Squares of differential operators for a quartic dispersion

(a) On the line, with p = −i d/dx, let H = p⁴ + 3p² + 6x⁴ − (1/2)x². Enclose E₀, the infimum of ⟨H⟩.
(b) As in (a), with H = p⁴ + 4p² + 6x⁴ − (1/2)x².

Bounds are rounded outwards (lower ones down, upper ones up). Gaps and percentages come from the rounded numbers as printed.

(a) H is real, so take ψ real. Products are reduced by parts: ∫fψψ′ = −½∫f′ψ², ∫fψ′ψ″ = −½∫f′ψ′² and ∫fψψ″ = ∫(½f″ψ² − fψ′²).

The squares
  ‖ψ″ + (3/4)ψ‖² = ⟨p⁴ − (3/2)p² + 9/16⟩
  6‖x²ψ − (5/12)ψ‖² = ⟨6x⁴ − 5x² + 25/24⟩
  (9/2)‖ψ′ + xψ‖² = ⟨(9/2)p² + (9/2)x² − 9/2⟩
add up to ⟨H − 139/48⟩, so E₀ ≥ 139/48 > 2.89.

Mixing xψ′ into the squares does better:
  ‖ψ″ + (61/25)x²ψ + (11/5)xψ′ + (21/25)ψ‖² = ⟨p⁴ − (1/25)px²p − (97/25)p² + (3721/625)x⁴ − (7503/625)x² + 2336/625⟩
  (29/625)‖x²ψ + (20/29)xψ′ − (31/29)ψ‖² = ⟨(16/725)px²p + (29/625)x⁴ − (122/625)x² + 1581/18125⟩
  (13/725)‖xψ′ + (19/13)ψ‖² = ⟨(13/725)px²p + 114/9425⟩
  (172/25)‖ψ′ + (56/43)xψ‖² = ⟨(172/25)p² + (12544/1075)x² − 224/25⟩
  (67/2150)‖xψ‖² = ⟨(67/2150)x²⟩
These add up to ⟨H − 333/65⟩, so E₀ ≥ 333/65 > 5.12.

The state e^(−3x²/4) has ⟨p⁴⟩ = 27/16, ⟨p²⟩ = 3/4, ⟨x⁴⟩ = 1/3 and ⟨x²⟩ = 1/3, so E₀ ≤ 27/16 + 9/4 + 2 − 1/6 = 277/48 < 5.78.

The state (1 + x²/2)e^(−x²) has ⟨p⁴⟩ = 105/83, ⟨p²⟩ = 55/83, ⟨x⁴⟩ = 537/1328 and ⟨x²⟩ = 127/332, so E₀ ≤ 105/83 + 165/83 + 1611/664 − 127/664 = 911/166 < 5.49.

So 5.12 ≤ E₀ ≤ 5.49, a gap of 6.8% of the height above the least value of H's Weyl symbol (5.44). Numerically (uncertified) E₀ ≈ 5.430. On the same scale the lower bounds 2.89 and 5.12 miss it by 47% and 5.7%, and the upper bounds 5.78 and 5.49 by 6.4% and 1.1%.

(b) The squares
  ‖ψ″ + (1/3)ψ‖² = ⟨p⁴ − (2/3)p² + 1/9⟩
  6‖x²ψ − (1/2)ψ‖² = ⟨6x⁴ − 6x² + 3/2⟩
  (14/3)‖ψ′ + (15/14)xψ‖² = ⟨(14/3)p² + (75/14)x² − 5⟩
  (1/7)‖xψ‖² = ⟨(1/7)x²⟩
add up to ⟨H − 61/18⟩, so E₀ ≥ 61/18 > 3.388.

Mixing xψ′ into the squares does better:
  ‖ψ″ + (39/16)x²ψ + (35/16)xψ′ + (13/16)ψ‖² = ⟨p⁴ − (23/256)px²p − (61/16)p² + (1521/256)x⁴ − (3081/256)x² + 481/128⟩
  (15/256)‖x²ψ + (11/15)xψ′ − (9/5)ψ‖² = ⟨(121/3840)px²p + (15/256)x⁴ − (87/256)x² + 171/640⟩
  (7/120)‖xψ′ − (3/14)ψ‖² = ⟨(7/120)px²p + 17/1120⟩
  (125/16)‖ψ′ + (154/125)xψ‖² = ⟨(125/16)p² + (5929/500)x² − 77/8⟩
  (17/1000)‖xψ‖² = ⟨(17/1000)x²⟩
These add up to ⟨H − 1251/224⟩, so E₀ ≥ 1251/224 > 5.584.

The state e^(−2x²/3) has ⟨p⁴⟩ = 4/3, ⟨p²⟩ = 2/3, ⟨x⁴⟩ = 27/64 and ⟨x²⟩ = 3/8, so E₀ ≤ 4/3 + 8/3 + 81/32 − 3/16 = 203/32 < 6.344.

The state (1 + x²/2)e^(−x²) has ⟨p⁴⟩ = 105/83, ⟨p²⟩ = 55/83, ⟨x⁴⟩ = 537/1328 and ⟨x²⟩ = 127/332, so E₀ ≤ 105/83 + 220/83 + 1611/664 − 127/664 = 1021/166 < 6.151.

So 5.584 ≤ E₀ ≤ 6.151, a gap of 9.3% of the height above the least value of H's Weyl symbol (6.10). Numerically (uncertified) E₀ ≈ 6.0902. On the same scale the lower bounds 3.388 and 5.584 miss it by 44% and 8.3%, and the upper bounds 6.344 and 6.151 by 4.2% and 1.0%.